Closed-walk bounds for the Γ-matrix Kitaev model on a five-coordinated hexagonal net, K = (1, 3, 1)

Spins 3/2, each with five anticommuting Hermitian matrices Γ that square to 1, sit on an infinite five-coordinated hexagonal net. Its 3D cell has six sites (A1 to A6), and A2(−1,−1,0) is A2 shifted by (−1,−1,0) cells. Each cell's 15 bonds form three symmetry classes:
class 1, K₁ = 1: A1–A2, A1–A2(−1,−1,0), A3–A5, A3–A5(−1,0,0), A4–A6, A4–A6(0,1,0) (making chains)
class 2, K₂ = 3: A1–A3, A2–A4(0,0,−1), A5–A6 (making dimers)
class 3, K₃ = 1: A1–A6(0,0,−1), A1–A6(−1,0,−1), A2–A5, A2–A5(0,1,0), A3–A4, A3–A4(−1,−1,0) (making chains)
A site uses a different Γ for each of its bonds in H = Σ K ΓᵢΓⱼ. Bound the ground-state energy per site, e, without assuming a flux sector.

Bounds are rounded outwards (lower ones down, upper ones up), and any percentage after “over” down. Gaps come from the printed bounds.

Kitaev's mapping turns H into free Majorana fermions with conserved bond signs uᵢⱼ = −uⱼᵢ = ±1. For the best signs, e = −⟨|ε|⟩/2, averaged over the eigenvalues ε of Mᵢⱼ = iKuᵢⱼ. Row sums show |ε| ≤ 7. The moments μₙ = ⟨εⁿ⟩ count closed walks, and odd loops cancel against their reverses. Let w₁, w₂, w₃, w₄, w₅, w₆, w₇ be the mean product of iu around these loops, from −1 (π flux) to 1:
w₁: A1–A2–A5–A3, six squares a cell
w₂: A2–A5–A6–A4–A6(0,1,0)–A5(0,1,0), six hexagons a cell
w₃: A1–A2–A5(0,1,0)–A6(0,1,0)–A4–A3, six hexagons a cell
w₄: A1–A2–A5–A6–A4–A3, six hexagons a cell
w₅: A2–A5–A3–A4–A6(0,1,0)–A5(0,1,0), twelve hexagons a cell
w₆: A3–A4–A6–A4(0,−1,0)–A3(1,0,0)–A5, three hexagons a cell
w₇: A1–A2–A5–A2(0,−1,0)–A1(1,0,0)–A6(0,0,−1), three hexagons a cell
With ΣK² = 13 at A1,
  μ₂ = 13
  μ₄ = 253 + 24w₁
  μ₆ = 5821 + 1440w₁ + 108w₂ + 108w₃ + 108w₄ + 72w₅ + 6w₆ + 6w₇
  μ₈ = 146245 + 61824w₁ + 8064w₂ + 8064w₃ + 8208w₄ + 6144w₅ + 648w₆ + 576w₇ + 5416v
where −1 ≤ v ≤ 1 averages the 213 further loops a cell that 8 steps can trace.

Cauchy–Schwarz gives e ≥ −√μ₂/2 ≥ −1.8028. An even polynomial that touches t = |ε| from above at 3 and 5 uses more:
  17775 + 3811t² − 83t⁴ + t⁶ − 15360t = (t − 3)²(t − 5)²(79 + 16t + t²) ≥ 0.
Averaging gives 15360⟨|ε|⟩ ≤ 52140 − 552w₁ + 108w₂ + 108w₃ + 108w₄ + 72w₅ + 6w₆ + 6w₇, which is at most 53100, at w₁ = −1, w₂ = 1, w₃ = 1, w₄ = 1, w₅ = 1, w₆ = 1 and w₇ = 1. So e ≥ −885/512 > −1.7286.

For a trial sector, take u = 1 along each bond as listed, but −1 on A3–A5, A1–A6(−1,0,−1), A3(0,1,0)–A5(0,1,0), A3(0,1,0)–A5(−1,1,0), A4(0,1,0)–A6(0,2,0) and A2(0,1,0)–A5(0,2,0), repeated by (1,2,0), (1,0,0) and (0,0,1). Then w₁ = −1, w₂ = 1, w₃ = 1, w₄ = 1, w₅ = −1, w₆ = 1 and w₇ = 1, and this sector has μ₄ = 229 and μ₆ = 4645. Hölder's inequality gives e ≤ −√(μ₂³/μ₄)/2 ≤ −1.5486, and polynomials under |ε| of degree 8 and 32 give −1.6610 and −1.6982. An uncertified band sum is −1.6999.

Any even polynomial above |ε| on [0, 7] bounds e from below once every loop is given its worst flux. A linear program picks one of each degree, and Sturm's theorem checks it. The last two columns describe the uncertified optimum, and like the gap they use the loop relations.
degree | loop types | e ≥ | with loop relations | relative gap to −1.6982 | touches at t | w₁, w₂, w₃, w₄
2 | 0 | −1.8028 | −1.8028 | 6.2% | 3.6 | –
4 | 1 | −1.7637 | −1.7637 | 3.9% | 3.4, 7.0 | −1
6 | 7 | −1.7266 | −1.7190 | 1.2% | 2.5, 4.7 | −1, 1, 1, 1
8 | 30 | −1.7235 | −1.7154 | 1.0% | 2.4, 4.5, 7.0 | −1, 1, 1, 1
10 | 234 | −1.7223 | −1.7076 | 0.55% | 2.0, 3.9, 5.1 | −0.95, 1, 1, 1
Loops of types 1 and 2 merge into one of type 5, whose sign is their product. That relation requires −w₁ + w₂ + w₅ ≤ 1. Without the relations, the optimum at degree 6 has w₁ = −1, w₂ = 1 and w₅ = 1, which makes the left side 3.

The best lower bound is the table's entry for degree 10 with loop relations, from a separate polynomial that isn't printed. So −1.7076 ≤ e ≤ −1.6982. At degree 10 with the loop relations, w₁ ≥ −0.36 would force e ≥ −1.6979, so over 68% of those squares have π flux; and w₂ ≤ 0.13 would force e ≥ −1.6980, so over 56% of those hexagons have zero flux; and w₃ ≤ 0.13 would force e ≥ −1.6980, so over 56% of those hexagons have zero flux. Only w₁, w₂ and w₃ were tested in this way.